Rydberg blockade on a 17-site patch of the kagome lattice, at detuning Δ = 4

17 atoms sit on a triangular grid of spacing 1 (dots are empty):
 .   .   1   2   .   .
   .   3   .   4   .
 5   6   7   8   9  10
  11   .  12   .  13
 .  14  15  16  17   .
A radius of 2.3 blockades 70 pairs. No such pair may be doubly excited. In units of half the Rabi frequency, H = −Σ σˣᵢ − Δk on the allowed configurations, where k counts excited atoms and Δ = 4. Bound the lowest energy E₀.

Bounds, including those on Hψ/ψ, ⟨k⟩ and the cliques' levels, are rounded outwards (lower ones down, upper ones up). Widths come from the printed bounds.

Keeping the blockade only inside the cliques {1,2,3,4,7,8}, {5,6,11,14}, {9,10,13}, {12,15,16,17} enlarges the space, which can only lower the energy. Each clique is then a superatom whose drive grows as √size, with lowest level −(4 + √(16 + 4×6))/2 > −5.163, −(4 + √(16 + 4×4))/2 > −4.829 and −(4 + √(16 + 4×3))/2 > −4.646, so E₀ ≥ −5.163 − 2×4.829 − 4.646 = −19.467.

Off-diagonal elements are ≤ 0, so E₀ ≥ min Hψ/ψ for any ψ > 0 (Barta). The N(k) configurations with k excitations leave at most F(k) atoms free to be excited. Take ψ = 1.14ᵏ. Then Hψ/ψ (last column) is lowest for an excited set that leaves the most free:
k | N | such a set | its free atoms | F | −k/1.14 − 4k − 1.14F ≥
0 | 1 | {} | {1…17} | 17 | −19.38
1 | 17 | {5} | {1,2,4,8,9,10,12,13,15,16,17} | 11 | −17.42
2 | 66 | {1,5} | {9,10,12,13,15,16,17} | 7 | −17.74
3 | 65 | {1,5,10} | {12,15,16} | 3 | −18.06
4 | 12 | {1,5,9,15} | {} | 0 | −19.51
So this ψ gives E₀ ≥ −19.51. From above, ψ = 4.9ᵏ weights the rows by N×24.01ᵏ, mostly k = 3 (18.3%) and k = 4 (81.0%). The unrounded weights give ⟨k⟩ ≥ 3.801, so E₀ ≤ −(4 + 2/4.9)⟨k⟩ ≤ −16.75.

Now let ψ be any function of k. Barta gives E₀ ≥ −18.72 if every ratio r(k) = ψ(k+1)/ψ(k) has F(k)r(k) ≤ 18.72 − 4k − k/r(k−1). Rounding each down:
  r(0) = 18.72/17 → 1.101
  r(1) = (18.72 − 4 − 1/1.101)/11 → 1.255
  r(2) = (18.72 − 8 − 2/1.255)/7 → 1.303
  r(3) = (18.72 − 12 − 3/1.303)/3 → 1.472
and finally 18.72 − 16 − 4/1.472 ≈ 0.0026 ≥ 0. This is a tridiagonal eigenproblem with squared off-diagonals (k+1)F(k) = 17, 22, 21, 12. Rayleigh's upper bound replaces F(k) by its mean (k+1)N(k+1)/N(k), giving 17, 2²×66/17 ≈ 15.5, 3²×65/66 ≈ 8.86, 4²×12/65 ≈ 2.95.

Or each excited atom brings its own factor:
atoms | neighbours | factor | true occupation ≈
5, 10 | 5: {3,6,7,11,14} | 1.95 | 0.82
1, 2 | 1: {2,3,4,6,7,8} | 1.81 | 0.45
11, 13 | 11: {3,5,6,7,12,14,15} | 1.16 | 0.07
14, 17 | 14: {5,6,7,11,12,15,16} | 0.53 | 0.0004
15, 16 | 15: {6,7,8,11,12,14,16,17} | 1.65 | 0.36
3, 4 | 3: {1,2,4…8,11,12} | 0.36 | 0.0003
6, 9 | 6: {1,3,5,7,8,11,12,14,15} | 1.16 | 0.03
12 | 12: {3,4,6,7,8,9,11,13…17} | 1.05 | 0.16
7, 8 | 7: {1…6,8,9,11,12,14,15,16} | 0.12 | <0.0001
Of the 161 configurations, none is worse than the first of these three:
  {3,14,17} excited, none free: −12 − 1/0.36 − 2/0.53 ≥ −18.552
  {1,5,13,15} excited, none free: −16 − 1/1.81 − 1/1.95 − 1/1.16 − 1/1.65 ≥ −18.534
  {1,5,9,15} excited, none free: −16 − 1/1.81 − 1/1.95 − 1/1.16 − 1/1.65 ≥ −18.534
So E₀ ≥ −18.552, against −19.51 with one factor.

Barta's and Rayleigh's bounds, each optimized separately, with parameters counted after symmetry and widths relative to the 1.7001 that driving provably gains below −16:
  ψ(k), from the two tridiagonal eigenvalues (4 parameters): [−18.7175, −16.8134], 112%
  a factor per excited atom (9 parameters): [−18.5321, −17.6355], 53%
  × a function of k (12 parameters): [−18.2587, −17.6365], 37%
  × a factor per free atom (21 parameters): [−17.7678, −17.6968], 4.2%
  × pair factors at distance 2 in the blockade graph (48 parameters, 0.1 s): [−17.7197, −17.6995], 1.2%
  eigenvector (all 161 configurations): [−17.7002, −17.7001]

Eigenvectors also give E₀ ≥ −16.794 at Δ = 3.75 and −18.6152 at 4.25. By concavity in Δ, the ground state's ⟨k⟩ lies between 4(17.7001 − 16.794) = 3.6244 and 4(18.6152 − 17.7001) = 3.6604. So a measurement finds one of the 12 maximum independent sets with probability ≥ ⟨k⟩ − 3 ≥ 0.6244 (numerically 0.69).